A spin glass with unequal bonds on the square-kagome lattice, repeating every 24 sites

The infinite square-kagome lattice has sites (−1,−1), (1,−1), (−1,1), (1,1) of type A and (3,0), (0,3) of type B, repeated with periods (6,0) and (0,6), with metric R² = x² + y². Spins σ = ±1 have H = −Σ J σσ′, with bonds on the pairs at R² = 4 and those at 5. The couplings have periods (12,0) and (0,12). A cell's sites are a (−1,−1), b (1,−1), c (5,−1), d (7,−1), e (3,0), f (9,0), g (−1,1), h (1,1), i (5,1), j (7,1), k (0,3), l (6,3), m (−1,5), n (1,5), o (5,5), p (7,5), q (3,6), r (9,6), s (−1,7), t (1,7), u (5,7), v (7,7), w (0,9), x (6,9). Two letters name a bond, which may cross into the next cell. Unless listed, J = 1.

Sample 1: J = −1 on ab, ag, ci, fj, ij, km, nq, ou, qt; J = −2 on be, mr, qu; J = 2 on dj, eh, ei, fg, gh, jl, mn, pr, rv, ux; J = 3 on aw, bh, dx, hk, kn, rs, st, uv.
Sample 2: J = −1 on df, eh, sw; J = 2 on ab, aw, bw, ci, fg, gk, kn, nq, vx; J = −3 on jl, lp, qt; J = 3 on cx, dj, fj, km, lo, mn, ms, pv.
Sample 3: J = −1 on aw, df, fg, gh, hk, jl, nt, op, ou; J = −2 on af, ei; J = 2 on bw, cd, ce, dx, eh, ij, oq, st, uv; J = −3 on nq, pr, ux; J = 3 on gk, il, km, lo, lp, mn, qu, rs.
Sample 4: J = −1 on ce, ci, df, ei, jl, km, lp, op, st, uv, ux; J = −2 on lo; J = 2 on dj, eh, hk, ij, nq, pv, tw; J = −3 on be, ms, rs; J = 3 on bh, dx, fg, nt, pr, qt, rv.

Bound each sample's ground-state energy per cell, E₀, over all configurations of the infinite lattice.

Per cell, E = −S + 2W, where S is the sum of the strengths |J|, and W is that sum over the broken (positive) terms. A loop with a negative product of J is frustrated: it must break a bond. If such loops are weighted so that those through each term add to at most its strength, their total weight is at most W. Those tried here repeat no letter, and loops must close in the infinite lattice.

Sample 1 has S = 77. Its shortest candidates have 3 terms (abw, afg, beh, cei, dfj, ijl, kmn, mrs), and the best weights give W ≥ 9. Breaking ab, af, be, ce, df, ij, km, ms in every cell would pay for these, but gives opvu no break. Allowing up to 4, 5, 6 terms (9, 21, 37 candidates) gives 10, 23/2, 12.
The certificate puts weight 2 on beh; 1 on abw, afg, cei, dfj, ijl, kmn, mrs, mntsr, oprvu, loquvp. So E₀ ≥ −77 + 2·12 = −53.
Setting σ = −1 only on e, i, o, q breaks ab, ag, ce, eh, fj, il, km, lo, mr, op, so W = 12 and E₀ = −53. The shortest loops proved 75% of W.

Sample 2 has S = 79. Its shortest candidates have 3 terms (beh, dfj, ijl, lop, nqt, stw), and the best weights give W ≥ 6. Breaking be, df, ij, nt, op, st in every cell would pay for these, but gives cdjli no break. Allowing up to 5, 6, 7, 8, 9 terms (12, 26, 36, 40, 54 candidates) gives 7, 8, 8, 8, 9.
The certificate puts weight 1 on beh, dfj, ijl, lop, nqt, louvp, mnqts, loquxvp, afjdxvrsw. So E₀ ≥ −79 + 2·9 = −61.
Setting σ = −1 only on l, o, q, u breaks df, eh, il, nq, op, sw, uv, ux, so W = 9 and E₀ = −61. The shortest loops proved 67% of W.

Sample 3 has S = 81. Its shortest candidates have 3 terms (abw, cei, dfj, ijl, lop, oqu, prv, uvx), and the best weights give W ≥ 8. Breaking ab, ci, df, jl, op, ou, pv, vx in every cell would pay for these, but gives mnts no break. Allowing up to 4, 5, 6, 7, 8 terms (10, 24, 36, 46, 52 candidates) gives 9, 10, 10, 10, 11.
The certificate puts weight 1 on abw, cei, dfj, ijl, lop, oqu, prv, uvx, mntsr, mnqts, ehknqoli. So E₀ ≥ −81 + 2·11 = −59.
Setting σ = +1 only on a, g, k, m, n, r, s, t, w, x, and reversing all spins with each step of (0,12), breaks ab, df, ei, jl, nt, op, ou, qt, rv, vx, so W = 11 and E₀ = −59. The shortest loops proved 73% of W.

Sample 4 has S = 76. Its shortest candidates have 3 terms (beh, cei, dfj, ijl, kmn, lop, stw), and the best weights give W ≥ 8. Breaking ce, df, eh, il, km, lp, st in every cell would pay for these, but gives cdji no break. Allowing up to 4, 5, 6, 7, 8 terms (8, 13, 26, 37, 41 candidates) gives 8, 8, 8, 8, 9.
The certificate puts weight 2 on beh; 1 on dfj, ijl, kmn, lop, stw, cdji, becxuqtw. So E₀ ≥ −76 + 2·9 = −58.
Setting σ = +1 only on c, d, i, j, l, m, p, r, v, x breaks be, ci, fj, jl, lp, mn, st, so W = 9 and E₀ = −58. The shortest loops proved 89% of W.

All this took 0.4 s, with the cell's loops already listed.